Glauber dynamics of a soft Widom–Rowlinson mixture on the diamond chain

Every site of the diamond chain (each hub site has 4 slanted bonds; each side site has 2 slanted bonds and 1 vertical bond) has a particle A or B, or none (0). A configuration's weight has a factor 1/2 per slanted bond that joins A to B, 0 per vertical bond that joins A to B, 1/5 per particle on hub sites and 3 per particle on side sites. At rate 1 each site is redrawn given the rest. Bound the generator's least nonzero decay rate Δ, for all large periodic systems whose length is a multiple of 6 cells.

All bounds and ranges are rounded outwards (lower limits down, upper ones up). The percentage width comes from the printed bounds.

Dobrushin's bound. A one-site difference between two coupled copies heals at rate 1. It spreads to a neighbour no faster than its influence, the total variation by which it changes that neighbour's law. So Δ ≥ 1 − Σ influence. Throughout, outside neighbours are treated as independent, even if shared or adjacent, which only adds cases. A site's law, as one neighbour (the partner) changes, with one row for each value of its odds, up to symmetry:
other neighbours | odds A:0:B without the partner | odds if the partner is A, 0, B | influence
hub site, slanted bond (largest only):
slanted A0B | 1:10:1 | 2:20:1, 1:10:1, 1:20:2 | 1/23
slanted 000 | 1:5:1 | 2:10:1, 1:5:1, 1:10:2 | 1/13
slanted A00 | 2:10:1 | 4:20:1, 2:10:1, 1:10:1 | 23/300
slanted AA0 | 4:20:1 | 8:40:1, 4:20:1, 2:20:1 | 86/1127
slanted AAA | 8:40:1 | 16:80:1, 8:40:1, 4:40:1 | 332/4365
side site, slanted bond:
slanted 0, vertical 0 | 3:1:3 | 6:2:3, 3:1:3, 3:2:6 | 3/11
slanted A, vertical A | 3:1:0 | 3:1:0, 3:1:0, 3:2:0 | 3/20
slanted A, vertical B | 0:2:3 | 0:4:3, 0:2:3, 0:2:3 | 6/35
slanted A, vertical 0 | 6:2:3 | 12:4:3, 6:2:3, 3:2:3 | 39/152
side site, vertical bond:
slanted AB | 3:2:3 | 3:2:0, 3:2:3, 0:2:3 | 3/5
slanted 00 | 3:1:3 | 3:1:0, 3:1:3, 0:1:3 | 3/4
slanted A0 | 6:2:3 | 3:1:0, 6:2:3, 0:2:3 | 3/4
slanted AA | 12:4:3 | 3:1:0, 12:4:3, 0:4:3 | 3/4
Here weighting hub and side sites 13:11 multiplies each term by the neighbour's weight over the site's, and 1 − max((44/13)·3/11, (26/11)·1/13 + 1·3/4) gives Δ ≥ 3/44.

Pairs. Minus the generator is a sum H of projectors hₓ = 1 − (conditional average over site x), which commute unless adjacent, so H² ≥ H + Σ{h,h′} over bonds. Also {h,h′} ≥ −c(th + h′/t) for any t > 0, with c the two sites' maximal correlation given the rest. The largest distinct values:
bond | their odds without each other | joint weights | c²
slanted | 2:10:1, 3:1:3 | [[12,4,6], [60,20,60], [3,2,6]] | 0.0166
slanted | 2:10:1, 3:2:6 | [[12,8,12], [60,40,120], [3,4,12]] | 0.0157
slanted | 1:5:1, 6:2:3 | [[12,4,3], [60,20,30], [6,4,6]] | 0.0184
slanted | 1:5:1, 3:1:3 | [[6,2,3], [30,10,30], [3,2,6]] | 3/143
vertical | 12:4:3, 3:4:12 | [[9,12,0], [3,4,12], [0,3,9]] | 0.478
vertical | 6:2:3, 3:1:3 | [[18,6,0], [6,2,6], [0,3,9]] | 0.509
vertical | 6:2:3, 3:2:6 | [[9,6,0], [3,2,6], [0,3,9]] | 0.492
vertical | 3:1:3, 3:1:3 | [[9,3,0], [3,1,3], [0,3,9]] | 9/16
So c ≤ 0.1449 on slanted bonds and 3/4 on vertical bonds. Then weighting hub and side sites 5:8 multiplies each term by the neighbour's weight over the site's, and 1 − max((32/5)·0.1449, (5/4)·0.1449 + 1·3/4) gives Δ ≥ 0.0688.

The coefficient of h may depend on the other sites, which h leaves alone. An exact check shows {h,h′} + ah + a′h′ ≥ 0 with these a, listed by the site's odds without its partner, for partner A, 0, B:
hub site, slanted bond: 8:40:1 → 0.208, −0.042, 0.939; 4:20:1 → 0.292, 0.117, 0.26; 2:20:1 → 0.915, 0.087, 0.208; 2:10:1 → 0.299, 0.152, 0.333; 1:10:1 → 0.242, 0.084, 0.242; 1:20:2 → 0.208, 0.087, 0.915; 1:5:1 → 0.378, 0.208, 0.378; 1:10:2 → 0.333, 0.152, 0.299; 1:20:4 → 0.26, 0.117, 0.292; 1:40:8 → 0.939, −0.042, 0.208
side site, slanted bond: 3:1:0 → −0.069, 0.027, 0.269; 6:2:3 → 0.091, 0.051, 0.129; 0:2:3 → 0.287, 0.048, −0.084; 3:1:3 → 0.102, 0.051, 0.102; 0:1:3 → 0.269, 0.027, −0.069; 3:2:0 → −0.084, 0.048, 0.287; 3:2:6 → 0.129, 0.051, 0.091
side site, vertical bond: 12:4:3 → 0.971, 0.65, 0.259; 6:2:3 → 0.874, 0.678, 0.516; 3:2:3 → 0.648, 0.573, 0.648; 3:2:6 → 0.516, 0.678, 0.874; 3:4:12 → 0.259, 0.65, 0.971; 3:1:3 → 0.778, 0.731, 0.778
Over its bonds, a site's a add up, for example, to 0.26 + 0.087 + 2·0.242 = 0.831 amid slanted AA0B (hub); 0.333 + 2·0.084 + 0.333 = 0.834 amid slanted A00B (hub); 2·0.242 + 0.087 + 0.26 = 0.831 amid slanted A0BB (hub); 0.051 + 0.102 + 0.678 = 0.831 amid slanted A0, vertical 0 (side); 2·0.027 + 0.778 = 0.832 amid slanted 00, vertical A (side); 2·0.051 + 0.731 = 0.833 amid slanted 00, vertical 0 (side); 2·0.027 + 0.778 = 0.832 amid slanted 00, vertical B (side); 0.102 + 0.051 + 0.678 = 0.831 amid slanted 0B, vertical 0 (side). Leaving out cases in which two neighbours exclude each other, the largest possible sum is 0.834, so Δ ≥ 0.166.

Clusters. A semidefinite program shares the products in H² among the bonds and the connected sets of k sites, so that each set's Σb{h,h′} + Σah is ≥ 0 for every boundary. Then Δ ≥ 1 − Σa, summed over the sets that contain a site, amid neighbours that do not exclude each other.
k | shapes | boundary cases | Δ ≥ (each a constant) | Δ ≥ (each a depends on the neighbours) | unknowns in the latter | seconds
2 | 2 | 91 | 0.0696 | 0.169 | 69 | 0.1
3 | 3 | 460 | 0.193 | 0.213 | 237 | 5
Without the positive products of non-neighbours, k = 3 gives 0.213.

Upper bound. Δ ≤ ⟨H²⟩/⟨H⟩ for any test function. Take Σεₓuₓ, with u = 1, 0, −1 on A, 0, B and ε of one sign, of size 1:2 on hub and side sites. With dₓ = hₓuₓ, the ratio is 1 + 2Σ_bonds Re(ε*ε′)⟨dd′⟩/Σ_sites |ε|²⟨d²⟩. Each average lies between its extremes over all boundary conditions of a surrounding patch:
patch | ⟨d²⟩ hub | ⟨d²⟩ side | ⟨dd′⟩ slanted | ⟨dd′⟩ vertical | Δ ≤
6 sites (0.04 s) | 0.147 to 0.152 | 0.339 to 0.3395 | −0.0154 to −0.0149 | −0.244 to −0.239 | 0.251
10 sites (0.08 s) | 0.1477 to 0.1479 | 0.339289 to 0.339291 | −0.01496 to −0.01493 | −0.24164 to −0.24161 | 0.242
12 sites (0.3 s) | 0.147756 to 0.147765 | 0.339289 to 0.339291 | −0.014946 to −0.014944 | −0.241631 to −0.241622 | 0.242
Per cell, the last is 1 + (−16·0.014944 − 8·0.241622)/(0.147765 + 8·0.339291). So 0.213 ≤ Δ ≤ 0.242, a width of 12% of the upper bound.